A ground-state bootstrap for a spin-½ chain with XYY, XZX, YXY and XX terms

Each site n ∈ ℤ has a spin ½, with Pauli matrices Xₙ, Yₙ, Zₙ, and

H = Σₙ [−XₙYₙ₊₁Yₙ₊₂ − 0.5 XₙZₙ₊₁Xₙ₊₂ + 0.5 (YₙXₙ₊₁Yₙ₊₂ + XₙXₙ₊₁)].

Without a trial state, bound ⟨XₙXₙ₊₂⟩ and the energy per site, e, in every translation-invariant ground state.

Bounds are rounded outwards (lower ones down, upper ones up). Widths and percentages come from the printed bounds.

A ground state is stationary and no local operator A can lower its energy, so ⟨[H, A]⟩ = 0 and ⟨A†[H, A]⟩ ≥ 0. Here

[H, Xₙ] = 2i(Xₙ₋₂Yₙ₋₁Zₙ − 0.5Yₙ₋₂Xₙ₋₁Zₙ − 0.5Xₙ₋₁YₙXₙ₊₁ + Xₙ₋₁ZₙYₙ₊₁ − 0.5ZₙXₙ₊₁Yₙ₊₂),
[H, Yₙ] = 2i(0.5Xₙ₋₁Zₙ + 0.5ZₙXₙ₊₁ − 0.5Xₙ₋₂Zₙ₋₁Zₙ + 0.5Xₙ₋₁XₙXₙ₊₁ + 0.5Yₙ₋₁ZₙYₙ₊₁ − ZₙYₙ₊₁Yₙ₊₂ − 0.5ZₙZₙ₊₁Xₙ₊₂),
[H, Zₙ] = 2i(−0.5Xₙ₋₁Yₙ − 0.5YₙXₙ₊₁ − Xₙ₋₂Yₙ₋₁Xₙ + 0.5Xₙ₋₂Zₙ₋₁Yₙ + 0.5Yₙ₋₂Xₙ₋₁Xₙ − Xₙ₋₁XₙYₙ₊₁ − 0.5Yₙ₋₁YₙYₙ₊₁ + 0.5XₙXₙ₊₁Yₙ₊₂ + YₙYₙ₊₁Yₙ₊₂ + 0.5YₙZₙ₊₁Xₙ₊₂).

A semidefinite program over locally translation-invariant density matrices on four spins gives only ⟨XₙXₙ₊₂⟩ ≥ −1. Each line adds one equation, or the real part of one inequality, rescaled and with its strings translated to the origin. It was picked for its gain and brevity, from up to 12 violated ones tried at that step. Its value at the previous optimum and the program's new bound follow. Any last steps that gained almost nothing are left out.
- A = Y₁Y₂ + Z₁Z₂: ⟨2X₁X₂ − 2X₁X₃ − 4X₁Y₂Y₃ − 3X₁Z₂X₃ + 2Y₁X₂Y₃ + X₁Z₂X₄ + 2X₁Y₃Y₄ + X₁Z₃X₄⟩ ≤ 0 (was 2.00), and still ⟨XₙXₙ₊₂⟩ ≥ −1.
- A = Y₁Z₂: ⟨Y₁Y₂ + 2X₁X₃ + Z₁X₃ − X₁Z₂Z₃ + Y₁Y₂X₃ + X₁Z₂Z₃Z₄ − Y₁X₂X₃Y₄ − 2Y₁Y₂Y₃Y₄ − Y₁Y₂Z₃X₄⟩ = 0 (was −2.00), and now ⟨XₙXₙ₊₂⟩ ≥ −0.888.
- A = 2X₂ − 2iY₂ − iZ₁Y₂: ⟨10X₁X₂ − 12X₁X₃ + 8X₁X₂X₃ − 32X₁Y₂Y₃ − 19X₁Z₂X₃ + 6Y₁X₂Y₃ + 4Y₁Y₂X₃ + 4Z₁X₂X₃ − 8Z₁X₂Y₃Y₄ − 4Z₁X₂Z₃X₄⟩ ≤ 0 (was 4.12), and now ⟨XₙXₙ₊₂⟩ ≥ −0.852.

Starting afresh from ⟨XₙXₙ₊₂⟩ ≤ 1:
- A = 2Y₁ − iZ₁X₂: ⟨10X₁X₂ + 4X₁X₃ − 10X₁Y₂Y₃ − 13X₁Z₂X₃ + 7Y₁X₂Y₃ − 4X₁Z₂X₄⟩ ≤ −4 (was 4.00), and still ⟨XₙXₙ₊₂⟩ ≤ 1.
- A = Y₁X₂: ⟨Z₁ + X₁X₂ + 2X₁Z₃ + X₁Z₂X₃ − X₁Z₂Z₃X₄ − Y₁Z₂X₃Y₄⟩ = 0 (was −0.68), and now ⟨XₙXₙ₊₂⟩ ≤ 1.000.
- A = Y₁Z₂: ⟨Y₁Y₂ + 2X₁X₃ + Z₁X₃ − X₁Z₂Z₃ + Y₁Y₂X₃ + X₁Z₂Z₃Z₄ − Y₁X₂X₃Y₄ − 2Y₁Y₂Y₃Y₄ − Y₁Y₂Z₃X₄⟩ = 0 (was 1.87), and now ⟨XₙXₙ₊₂⟩ ≤ 0.975.
- A = 2X₁ + X₂ − 2X₁X₂: ⟨8X₁Z₂ + 8Y₁Y₂ + 4Z₁X₂ − 12Y₁Y₃ − 36X₁Y₂Y₃ − 13X₁Z₂X₃ + 8X₁Z₂Z₃ + 26Y₁X₂Y₃ − 4X₁Y₂X₃Y₄ + 16X₁Y₂Y₃X₄ − 8Y₁X₂Y₃X₄⟩ ≤ 0 (was 14.82), and now ⟨XₙXₙ₊₂⟩ ≤ 0.967.

Starting afresh from e ≤ 1.221:
- A = 3Z₁ + iY₁X₂: ⟨10X₁X₂ + 3X₁X₃ − 28X₁Y₂Y₃ − 10X₁Z₂X₃ + 6X₁Z₂Z₃ + 14Y₁X₂Y₃ − 3X₁Z₂X₄⟩ ≤ −3 (was 34.80), and now e ≤ 0.158.
- A = 3Y₁Z₂ − Z₁Y₂: ⟨10X₁X₂ − 6X₁X₃ − 22X₁Y₂Y₃ − 15X₁Z₂X₃ − 6X₁Z₂Z₃ + 10Y₁X₂Y₃ + 3X₁Z₂X₄ + 6X₁Y₃Y₄ + 3X₁Z₃X₄⟩ ≤ 0 (was 11.93), and now e ≤ 0.058.
- A = Y₂ − iX₁Z₂: ⟨2X₁X₂ + X₁X₃ − 4X₁Y₂Y₃ − 2X₁Z₂X₃ + 2Y₁X₂Y₃ − 2X₁Y₃Y₄ − X₁Z₃X₄⟩ ≤ −1 (was 1.92), and now e ≤ −0.039.

The state may be averaged over complex conjugation and over the Pauli strings that commute with H, which settles many equations. With the remaining ones that fit the window (for single strings A within it), and the inequalities of all A on k adjacent spins, the bounds are as follows. Widths are those of e, relative to the estimate |e| ≈ 0.98088 from the trial state below.

spins | k | equations | ⟨XₙXₙ₊₂⟩ | e | width / |e| | time
3 | 1 | 1 | −1 to 1 | −1.624 to 0.039 | 170% | 0.06 s
4 | 2 | 5 | −0.678 to 0.776 | −1.111 to −0.176 | 95% | 0.2 s
5 | 3 | 22 | −0.407 to 0.554 | −1.0606 to −0.567 | 50% | 2 s
6 | 3 | 92 | −0.340 to 0.516 | −1.060 to −0.583 | 49% | 27 s

A matrix-product state of bond dimension 32 has ⟨XₙXₙ₊₂⟩ = 0.1025 and proves e ≤ −0.98088. On five spins:

conditions | ⟨XₙXₙ₊₂⟩
equations only | −0.729 to 0.748
equations, k = 1 | −0.698 to 0.700
equations, k = 2 | −0.562 to 0.623
equations, k = 3 | −0.407 to 0.554
e ≤ −0.98088 only | −0.271 to 0.474
equations, k = 3, e ≤ −0.98088 | −0.204 to 0.405

The interval from commutators, of width 0.961, is 1.3 times wider than the one from the trial energy, of width 0.745. On five spins positivity alone gives e ≥ −1.0728, and commutators raise that to −1.0606, closing about 13% of its gap to −0.98088. Without a trial state, the best bounds are −0.340 ≤ ⟨XₙXₙ₊₂⟩ ≤ 0.516 and −1.060 ≤ e ≤ −0.583. They come from the first table's row for six spins. The programs' certificates are not printed.